Stability against breakup of a negative biexciton with hole masses 1.5 and 1 and electron masses 2, 1 and 1

Five point charges move in continuous three-dimensional space, with H = Σ pᵢ²/2mᵢ + Σᵢ<ⱼ qᵢqⱼ/rᵢⱼ and ħ = 1. Particles 1 to 5 have charges −1, +1, +1, −1, −1 and masses 2, 1.5, 1, 1, 1. E is the bottom of the spectrum, at zero total momentum, with identical particles symmetric in space. Labels such as 12 name groups of particles. Is there a bound state, and by how much?

All bounds are rounded outwards (lower ones down, upper ones up). Percentages come from the printed numbers and, except the first trial function's, are rounded down.

By the HVZ theorem the continuum starts at the lowest breakup into two fragments. A trial energy proves binding only against lower bounds on those. A fragment with no attraction counts as 0, and a pair with attraction −g/r and ν = 1/mᵢ + 1/mⱼ has −g²/(2ν). Triples are bounded below by a verified local energy (Barta) or by their pairs, and quadruples by a splitting into triples. Upper bounds come from Gaussians or from their own breakups. Rounded outwards:
12: g = 1, ν = 7/6, energy [−0.42858, −0.42857]
13: g = 1, ν = 1.5, energy [−0.33334, −0.33333]
24, 25: g = 1, ν = 5/3, energy −0.3
34, 35: g = 1, ν = 2, energy −0.25
123: [−0.42934, −0.42857], not shown to be below its pair 12
124, 125: [−0.42933, −0.42857], not shown to be below its pair 12
134, 135: [−0.33396, −0.33333], not shown to be below its pair 13
234, 235: [−0.30165, −0.30022], at least 0.073% below its pair 24
245: [−0.31559, −0.31367], at least 4.5% below its pair 24
345: [−0.26380, −0.26200], at least 4.8% below its pair 34
1234, 1235: [−0.76223, −0.68371]
1245: [−0.51696, −0.42857]
1345: [−0.41990, −0.33333]
2345: [−0.63770, −0.56791]

The breakups, up to symmetry, are:
fragments | their charges | energy
345 + 12 | −1, 0 | [−0.69238, −0.69057]
1234 + 5 | 0, −1 | [−0.76223, −0.68371]
124 + 35 | −1, 0 | [−0.67933, −0.67857]
245 + 13 | −1, 0 | [−0.64893, −0.64700]
134 + 25 | −1, 0 | [−0.63396, −0.63333]
2345 + 1 | 0, −1 | [−0.63770, −0.56791]
123 + 45 | +1, −2 | [−0.42934, −0.42857]
1245 + 3 | −2, +1 | [−0.51696, −0.42857]
1345 + 2 | −2, +1 | [−0.41990, −0.33333]
234 + 15 | +1, −2 | [−0.30165, −0.30022]
145 + 23 | −3, +2 | 0
The threshold is in [−0.76223, −0.69057].

A first trial function is exp(−Σ aᵢⱼrᵢⱼ²), with a₁₂ = 0.21, a₁₃ = 8.5×10⁻⁴, a₂₄ = a₂₅ = 6.9×10⁻⁴, a₃₄ = a₃₅ = 0.029 and the rest zero. Its kinetic energy is (3/2)Σaν ≈ (3/2)(0.21 × 7/6 + 8.5×10⁻⁴ × 1.5 + 2 × 6.9×10⁻⁴ × 5/3 + 2 × 0.029 × 2) ≈ 0.547. Each ⟨1/r⟩ is √(8/(πΩ)), where Ω is the pair's resistance in a network of conductances aᵢⱼ: Ω₁₂ = 4.750, Ω₁₃ = 456.8, Ω₁₄ = Ω₁₅ = 469.6, Ω₂₃ = 455.7, Ω₂₄ = Ω₂₅ = 468.4, Ω₃₄ = Ω₃₅ = 33.93, Ω₄₅ = 67.36. The potential energy is −0.7322 − 0.07466 + 2 × 0.07364 + 0.07475 − 2 × 0.07373 − 2 × 0.2740 + 0.1944 ≈ −1.086. The total, about −0.539, is 29% short of −0.76223.

Sums of such Gaussians, symmetrized and with every aᵢⱼ locally optimized as a random search adds terms, under a growing cap on their widths, give in ball arithmetic the upper bounds U. Margins are relative, and rounded down.
Gaussians | U | margin below −0.76223 | below −0.69057 (no proof) | seconds
1 | −0.578 | −24.2% | −16.4% | 0.07
4 | −0.669 | −12.3% | −3.13% | 0.4
12 | −0.685 | −10.2% | −0.807% | 1.1
35 | −0.70165 | −7.95% | 1.60% | 2.3
100 | −0.70730 | −7.21% | 2.42% | 6.7
300 | −0.70854 | −7.05% | 2.60% | 38

The best U is 0.018 below the fragments' own upper bound, but two upper bounds prove nothing. Binding stays unproved until 1234 + 5 can be shown to lie above −0.70854. A separate splitting of H into triples gives E ≥ −1.0736, so the binding energy is at most 0.384.

In the last trial state (⟨1/r⟩ is rounded so as to raise the energy, and ⟨r⟩ is uncertified):
pairs | qᵢqⱼ | ⟨1/r⟩ | ⟨r⟩ | ⟨r⟩ of the pair alone
12 | −1 | 0.69515 | 2.37 | 1.75
13 | −1 | 0.38217 | 4.33 | 2.25
14, 15 | +1 | 0.23454 | 5.76 | –
23 | +1 | 0.27995 | 4.79 | –
24, 25 | −1 | 0.29912 | 5.39 | 2.50
34, 35 | −1 | 0.33857 | 4.81 | 3.00
45 | +1 | 0.18663 | 6.92 | –